Coupled CH₃ tops in isobutyric acid

In isobutyric acid (SMILES CC(C)C(=O)O), with the dihedrals O(terminal)–C–C–H near 125° and O–C–O–H near 0°, top 1 is a CH₃ on C and top 2 a CH₃ on C. Let φᵢ be top i's angle from the potential's minimum, right-handed about the bond that points out to it. With pᵢ = −i∂/∂φᵢ, yᵢ = 1 − cos 3φᵢ and sᵢ = sin 3φᵢ, the model on the torus is, in cm⁻¹,

H = 5.4p₁² + 5.37p₂² − 0.07p₁p₂ + 539y₁ + 597y₂ + 63y₁y₂ − 77s₁s₂.

The potential was fitted to MP2/def2-TZVP energies of relaxed structures (rms error 10 cm⁻¹), and the kinetic terms come from the moments of inertia; the rounded numbers define H. Each pᵢ is conserved modulo 3. Let E(σ₁,σ₂) be the lowest level with pᵢ ≡ σᵢ, and bound E(0,0), E(1,0), E(0,1), E(1,1) and E(1,−1) well enough to order them. All claims are about this model, not about experiment.

Bounds, including derived ones and the separated tops' levels, are rounded outwards (lower ones down, upper ones up), unless marked ≈. The percentage comes from the printed numbers.

First separate the tops, using −0.07p₁p₂ ≥ −0.035(p₁² + p₂²), 63y₁y₂ ≥ 0 and −77s₁s₂ ≥ −38.5(s₁² + s₂²). Then H ≥ h₁ + h₂, with h₁ = 5.365p₁² + 539y₁ − 38.5s₁² and h₂ = 5.335p₂² + 597y₂ − 38.5s₂². Plane waves with a bounded tail give their two lowest levels from below: h₁ has 103.884 and 307.673 for σ = 0, and 103.884 and 307.672 for σ = ±1; h₂ has 109.875 and 325.446 for σ = 0, and 109.875 and 325.445 for σ = ±1. The sum of the two tops' lowest levels bounds a sector's lowest level. The smaller sum with one top excited, β, bounds its next level.

sector | separable bound | β
(0,0) | 213.759 | 417.548
(1,0) | 213.759 | 417.547
(0,1) | 213.759 | 417.548
(1,1) | 213.759 | 417.547
(1,−1) | 213.759 | 417.547

Against the upper bound E(0,0) ≤ 228.634298 found below, this is 14.9 too low (6.5% of E(0,0), in 400 ms), whereas the product state closest to the last Ritz vector below gives E(0,0) ≤ 229.00, 0.37 higher. Switching on one coupling at a time (uncertified), −0.07p₁p₂ moves the level by −0.0012 and leaves a slack of 0.72; 63y₁y₂ moves the level by 0.67 and leaves a slack of 0.67; −77s₁s₂ moves the level by −0.41 and leaves a slack of 13.

In waves with pᵢ = σᵢ + 3kᵢ, the diagonal is the kinetic energy plus 1199, and the elements for a step in (p₁, p₂) are −301 for ±(3, 0), −330 for ±(0, 3), 35 for ±(3, 3) and −3.5 for ±(3, −3). Keep |kᵢ| ≤ M. The Ritz vector's mean and variance, evaluated exactly, go into Temple's inequality with β. In the table it first beats the separable bound at M = 3, where it is 230.63 − 2180.4/(417.548 − 230.63) ≈ 219.0 for E(0,0). Differences between sectors are taken before the levels' bounds are rounded.

M | E(0,0) | E(1,0) − E(0,0) | E(0,1) − E(0,0) | E(1,1) − E(1,−1) | time
1 | [−2105, 385] | [−2863, 2494] | [−2871, 2494] | [−3379, 3393] | –
2 | [151, 252] | [−104, 103] | [−104, 103] | [−111, 111] | 20 ms
3 | [218, 231] | [−13, 13] | [−13, 13] | [−15, 15] | 30 ms
4 | [227.97, 228.73] | [−0.9, 0.8] | [−1.0, 0.8] | [−1.2, 1.2] | 50 ms
5 | [228.611, 228.637] | [−0.031, 0.026] | [−0.036, 0.026] | [−0.045, 0.045] | 80 ms
6 | [228.63388, 228.63433] | [−0.0006, 0.0005] | [−0.0008, 0.0005] | [−0.0010, 0.0010] | 100 ms
7 | [228.634292, 228.634298] | [0.6×10⁻⁵, 1.9×10⁻⁵] | [−0.5×10⁻⁵, 1.1×10⁻⁵] | [−1.3×10⁻⁵, 1.3×10⁻⁵] | 200 ms
8 | [228.634297, 228.634298] | [1.3727×10⁻⁵, 1.3811×10⁻⁵] | [5.16×10⁻⁶, 5.28×10⁻⁶] | [−10×10⁻⁸, 10×10⁻⁸] | 200 ms
9 | [228.634297, 228.634298] | [1.3775×10⁻⁵, 1.3777×10⁻⁵] | [5.2434×10⁻⁶, 5.2441×10⁻⁶] | [−5.0×10⁻¹⁰, 5.0×10⁻¹⁰] | 400 ms
10 | [228.634297, 228.634298] | [1.3776×10⁻⁵, 1.3777×10⁻⁵] | [5.2438×10⁻⁶, 5.2439×10⁻⁶] | [−2.0×10⁻¹², 1.5×10⁻¹²] | 300 ms
11 | [228.634297, 228.634298] | [1.3776×10⁻⁵, 1.3777×10⁻⁵] | [5.2438×10⁻⁶, 5.2439×10⁻⁶] | [−2.491×10⁻¹³, −2.405×10⁻¹³] | 400 ms
12 | [228.634297, 228.634298] | [1.3776×10⁻⁵, 1.3777×10⁻⁵] | [5.2438×10⁻⁶, 5.2439×10⁻⁶] | [−2.4485×10⁻¹³, −2.4482×10⁻¹³] | 600 ms

The sign of E(1,0) − E(0,0) is fixed at M = 7, the sign of E(0,1) − E(0,0) is fixed at M = 8 and the sign of E(1,1) − E(1,−1) is fixed at M = 11. The last row's bounds also put E(1,0) − E(0,1) in [8.5321×10⁻⁶, 8.5322×10⁻⁶] and E(1,1) − E(1,0) in [5.2438×10⁻⁶, 5.2439×10⁻⁶], so the order in isobutyric acid is E(0,0) < E(0,1) < E(1,0) < E(1,1) < E(1,−1). The splitting E(1,0) − E(0,0) is 412.99 to 413.03 kHz. For independent tops the splittings would add; here the mean of E(1,±1) departs from that by an amount in [7.11×10⁻¹³, 7.12×10⁻¹³]. Alone, and uncertified, −0.07p₁p₂ would make E(1,1) − E(1,−1) equal to −1.5×10⁻¹³, and −77s₁s₂ to 1.3×10⁻¹⁴.

Gaps and ratios use the printed bounds unless stated. Intermediate decimals and uncertified values are each rounded from full precision. The conclusions use the row M = 12.